The anatomy of a DQG certificate for HNNHNH, (6e, 6o)

The model geometry is planar C2v, with these bond lengths in Å: N1–N2, N2–N3 1.27; N1–H1, N3–H3 1.02; N2–H2 1.02. Angles: N3–N2–N1 136°, H1–N1–N2 107°. Dihedral: N3–N2–N1–H1 0°. H is the Coulomb Hamiltonian of 6 electrons in the 6 natural orbitals of a ¹A₁ CASSCF/cc-pVDZ solution, with 9 inner orbitals (5 a₁, 1 b₁, 3 b₂) kept full. This finite model is defined by its integrals in double precision, and its lower bounds say nothing about the continuum.

Orbitals (C2v labels; main atomic weights):
1 (a₁): σ(N1–H1, N3–H3); N1/N3 2p 52%, H1/H3 1s 41%
2 (b₂): σ(N1–H1, N3–H3); N1/N3 2p 58%, H1/H3 1s 35%
3 (a₂): nonbonding π; N1/N3 2p 99%
4 (b₁): π*(N–N); N1/N3 2p 64%, N2 2p 33%
5 (a₁): σ*(N1–H1, N3–H3); H1/H3 1s 54%, N1/N3 2p 31%
6 (b₂): σ*(N1–H1, N3–H3); H1/H3 1s 59%, N1/N3 2p 25%

The determinant Φ with occupations |222000⟩ lies at −164.9788 hartree. E is H's lowest singlet eigenvalue, in millihartree (mEh) from there, and −E will be called the correlation energy. Which spin and symmetry blocks of the D, Q and G conditions carry the lower bound, and which squares hold its slack?

Energy bounds are rounded outwards (lower ones down, upper ones up). The gaps and percentages that follow come from the printed numbers, except the channels' shares in Φ and Ψ, which are rounded to add up to 100%.

⟨H⟩ is linear in the one- and two-electron density matrices (the moments), so its minimum under conditions that every state obeys is a lower bound, here certified in interval arithmetic. The minimizing moments are called the optimum. With annihilators a, occupations n = a†a and their total N, ⟨B†B⟩ ≥ 0 for any linear combination B of monomials aa (D), a†a† (Q) or a†a (G). For aaa (T1) or a†aa (T2), the three-electron terms cancel in ⟨B†B + BB†⟩ ≥ 0. T2′ is ⟨B†B + CC†⟩ ≥ 0, where C is of type a†aa and B adds single annihilators to it. The moments are spin-invariant, and obey the sum rules ⟨X(N − 6)⟩ = ⟨XS_z⟩ = 0 for X = 1 or a†a. So the 6 electrons form 6 singlet and 9 triplet pairs, as do the 6 holes. The singlet operators are P(p,q) = (a_p↑a_q↓ + a_q↑a_p↓)/√2, P(p,p) = a_p↑a_p↓ and C(p,q) = (a†_p↑a_q↑ + a†_p↓a_q↓)/√2, and the triplets are represented by R(p,q) = a_p↑a_q↑ and M(p,q) = a†_p↑a_q↓. Each condition thus splits into a singlet and a triplet channel, which are matrices with a row for each operator.

Full CI (52 ¹A₁ functions) gives a state Ψ with the leading weights |222000⟩ 0.911, |220200⟩ 0.064, |112011⟩ 0.0084, |211110⟩ 0.0046, |022020⟩ 0.0024, |202002⟩ 0.0022 and occupations 1.979, 1.976, 1.862, 0.138, 0.024, 0.020. Ψ proves E ≤ −95.3039 and is numerically exact, so a lower bound's gap to that is its own slack. DQG gives E ≥ −100.06 in 0.04 s, a gap of 4.7561 mEh, or 5.0% of the correlation energy.

The multipliers found write H − L = Σ w B†B, with L the bound and w ≥ 0 in mEh, up to the sum rules and the spin average. So in Φ the squares add up to −L = 100.06 mEh. These are the largest, with the leading terms of each normalized B (all such details are uncertified).
block | terms of B that annihilate Φ | its other terms | w | ⟨B†B⟩ in Φ | product
G singlet B₂ | 0.47 C(5,6) − 0.46 C(1,2) − 0.41 C(2,1) + … | 0.12 C(4,3) + 0.04 C(5,2) − 0.03 C(6,1) | 1824 | 0.016 | 29.2
G singlet B₂ | 0.90 C(3,4) + 0.22 C(1,2) − 0.20 C(5,6) + … | 0.23 C(4,3) + 0.07 C(5,2) | 264 | 0.056 | 14.8
G singlet A₁ | 0.71 C(2,6) − 0.69 C(1,5) + … | −0.08 C(5,1) + 0.08 C(6,2) + 0.05 C(3,3) − 0.04 C(1,1) − 0.02 C(2,2) | 1058 | 0.012 | 12.7
G singlet B₂ | 0.65 C(1,6) − 0.64 C(2,5) + 0.22 C(5,6) + … | −0.07 C(4,3) + 0.06 C(6,1) − 0.05 C(5,2) | 904 | 0.012 | 10.8
That is 67% of the sum.

In Ψ they add up to the gap, and the bound would be exact if every B annihilated Ψ. These are the largest there.
block | terms of B that annihilate Φ | its other terms | w | ⟨B†B⟩ in Ψ | product
G singlet B₁ | 0.79 C(2,3) − 0.43 C(4,5) + 0.35 C(5,4) + … | none above 0.01 | 123 | 0.0066 | 0.812
G singlet B₂ | 0.90 C(3,4) + 0.22 C(1,2) − 0.20 C(5,6) + … | 0.23 C(4,3) + 0.07 C(5,2) | 264 | 0.0025 | 0.660
G singlet A₂ | 0.74 C(1,3) + 0.59 C(4,6) − 0.24 C(6,4) + … | none above 0.01 | 82.2 | 0.0066 | 0.543
G singlet B₂ | 0.47 C(5,6) − 0.46 C(1,2) − 0.41 C(2,1) + … | 0.12 C(4,3) + 0.04 C(5,2) − 0.03 C(6,1) | 1824 | 0.00023 | 0.420
That is 51% of the sum.

Each channel's share of those two sums, over all its squares before rounding, and the bound without it:
channel | rows | in Φ | in Ψ | E ≥ without it | factor on the gap
D singlet | 21 | 4% | 3% | −101.65 | ×1.33
D triplet | 15 | < 1% | 2% | −100.06 | ×1.00
Q singlet | 21 | 4% | 3% | −101.90 | ×1.39
Q triplet | 15 | < 1% | 4% | −100.09 | ×1.01
G singlet | 36 | 69% | 69% | −289.0 | ×40.7
G triplet | 36 | 23% | 19% | −104.69 | ×1.97

Without the G singlet, the optimum violates G, for example on orbitals 1, 2 [σ(N1–H1, N3–H3)]. Take B₁ = a†₂↓a₁↓ and B₂ = a†₁↑a₂↑.
rounded mean of | Ψ | optimum
B₁†B₁ = n₁↓(1−n₂↓) = n₁↓ − n₁↓n₂↓ | 0.012 | 0.108
B₂†B₂ = (1−n₁↑)n₂↑ = n₂↑ − n₁↑n₂↑ | 0.010 | 0.074
B₁†B₂ = a†₁↓a₂↓a†₁↑a₂↑ = a†₁↑a†₁↓a₂↓a₂↑ | 0.005 | −0.173
In the last column the cross term's size exceeds the Cauchy–Schwarz limit √(0.108×0.074) = 0.089. For B = B₁ + B₂, ⟨B†B⟩ = 0.108 + 0.074 − 2×0.173 = −0.164, against 0.032 in Ψ.

Without the G triplet, the optimum violates G, for example on orbitals 1 [σ(N1–H1, N3–H3)], 3 [nonbonding π], 4 [π*(N–N)] and 6 [σ*(N1–H1, N3–H3)]. Take B₁ = a†₄↑a₃↓, B₂ = a†₃↑a₄↓ and B₃ = a†₁↑a₆↓.
rounded mean of | Ψ | optimum
B₁†B₁ = n₃↓(1−n₄↑) = n₃↓ − n₃↓n₄↑ | 0.928 | 0.925
B₂†B₂ = (1−n₃↑)n₄↓ = n₄↓ − n₃↑n₄↓ | 0.066 | 0.066
B₃†B₃ = (1−n₁↑)n₆↓ = n₆↓ − n₁↑n₆↓ | 0.005 | 0.010
B₁†B₂ = a†₃↓a₄↑a†₃↑a₄↓ = −a†₃↑a†₃↓a₄↓a₄↑ | 0.246 | 0.246
B₁†B₃ = a†₃↓a₄↑a†₁↑a₆↓ = −a†₁↑a†₃↓a₆↓a₄↑ | −0.014 | −0.060
B₂†B₃ = a†₄↓a₃↑a†₁↑a₆↓ = −a†₁↑a†₄↓a₆↓a₃↑ | −0.005 | −0.005
For B = B₁ − 3B₂ + 2B₃, the last column gives ⟨B†B⟩ = 0.925 + 9×0.066 + 4×0.010 − 6×0.246 − 4×0.060 + 12×0.005 = −0.097, against 0.070 in Ψ.

Without the Q singlet, the optimum violates Q, for example on orbitals 1 [σ(N1–H1, N3–H3)], 3 [nonbonding π] and 4 [π*(N–N)]. Take B₁ = a†₄↑a†₄↓, B₂ = a†₃↑a†₃↓ and B₃ = a†₁↑a†₁↓.
rounded mean of | Ψ | optimum
B₁†B₁ = (1−n₄↑)(1−n₄↓) = 1 − n₄↑ − n₄↓ + n₄↑n₄↓ | 0.928 | 0.926
B₂†B₂ = (1−n₃↑)(1−n₃↓) = 1 − n₃↑ − n₃↓ + n₃↑n₃↓ | 0.065 | 0.070
B₃†B₃ = (1−n₁↑)(1−n₁↓) = 1 − n₁↑ − n₁↓ + n₁↑n₁↓ | 0.005 | 0.004
B₁†B₂ = a₄↓a₄↑a†₃↑a†₃↓ = a†₃↑a†₃↓a₄↓a₄↑ | −0.246 | −0.250
B₁†B₃ = a₄↓a₄↑a†₁↑a†₁↓ = a†₁↑a†₁↓a₄↓a₄↑ | −0.005 | −0.033
B₂†B₃ = a₃↓a₃↑a†₁↑a†₁↓ = a†₁↑a†₁↓a₃↓a₃↑ | 0.002 | −0.013
For B = B₁ + 3B₂ + 3B₃, the last column gives ⟨B†B⟩ = 0.926 + 9×0.070 + 9×0.004 − 6×0.250 − 6×0.033 − 18×0.013 = −0.340, against 0.088 in Ψ.

Without the D singlet, the optimum violates D, for example on orbitals 3 [nonbonding π], 4 [π*(N–N)] and 6 [σ*(N1–H1, N3–H3)]. Take B₁ = a₃↓a₃↑, B₂ = a₄↓a₄↑ and B₃ = a₆↓a₆↑.
rounded mean of | Ψ | optimum
B₁†B₁ = n₃↑n₃↓ | 0.928 | 0.926
B₂†B₂ = n₄↑n₄↓ | 0.066 | 0.068
B₃†B₃ = n₆↑n₆↓ | 0.004 | 0.004
B₁†B₂ = a†₃↑a†₃↓a₄↓a₄↑ | −0.246 | −0.250
B₁†B₃ = a†₃↑a†₃↓a₆↓a₆↑ | −0.004 | −0.029
B₂†B₃ = a†₄↑a†₄↓a₆↓a₆↑ | 0.002 | −0.013
For B = B₁ + 3B₂ + 3B₃, the last column gives ⟨B†B⟩ = 0.926 + 9×0.068 + 9×0.004 − 6×0.250 − 6×0.029 − 18×0.013 = −0.334, against 0.094 in Ψ.

Dropping a single symmetry block of G gives these lower bounds, and factors on the gap.
symmetry | rows | singlet | triplet
A₁ | 10 | −127.6 (×6.79) | −101.48 (×1.30)
A₂ | 8 | −101.80 (×1.37) | −100.06 (×1.00)
B₁ | 8 | −101.63 (×1.33) | −100.06 (×1.00)
B₂ | 10 | −283.4 (×39.5) | −104.52 (×1.94)

Adding three-index channels to DQG, one at a time:
added | rows | E ≥ | gap closed | seconds
T1 doublet | 70 | −96.518 | 74% | 0.06
T1 quartet | 20 | −99.45 | 13% | 0.04
T2′ doublet | 222 | −95.4642 | 97% | 0.1
T2′ quartet | 90 | −96.435 | 76% | 0.06
all four | 402 | −95.4640 | 97% | 0.2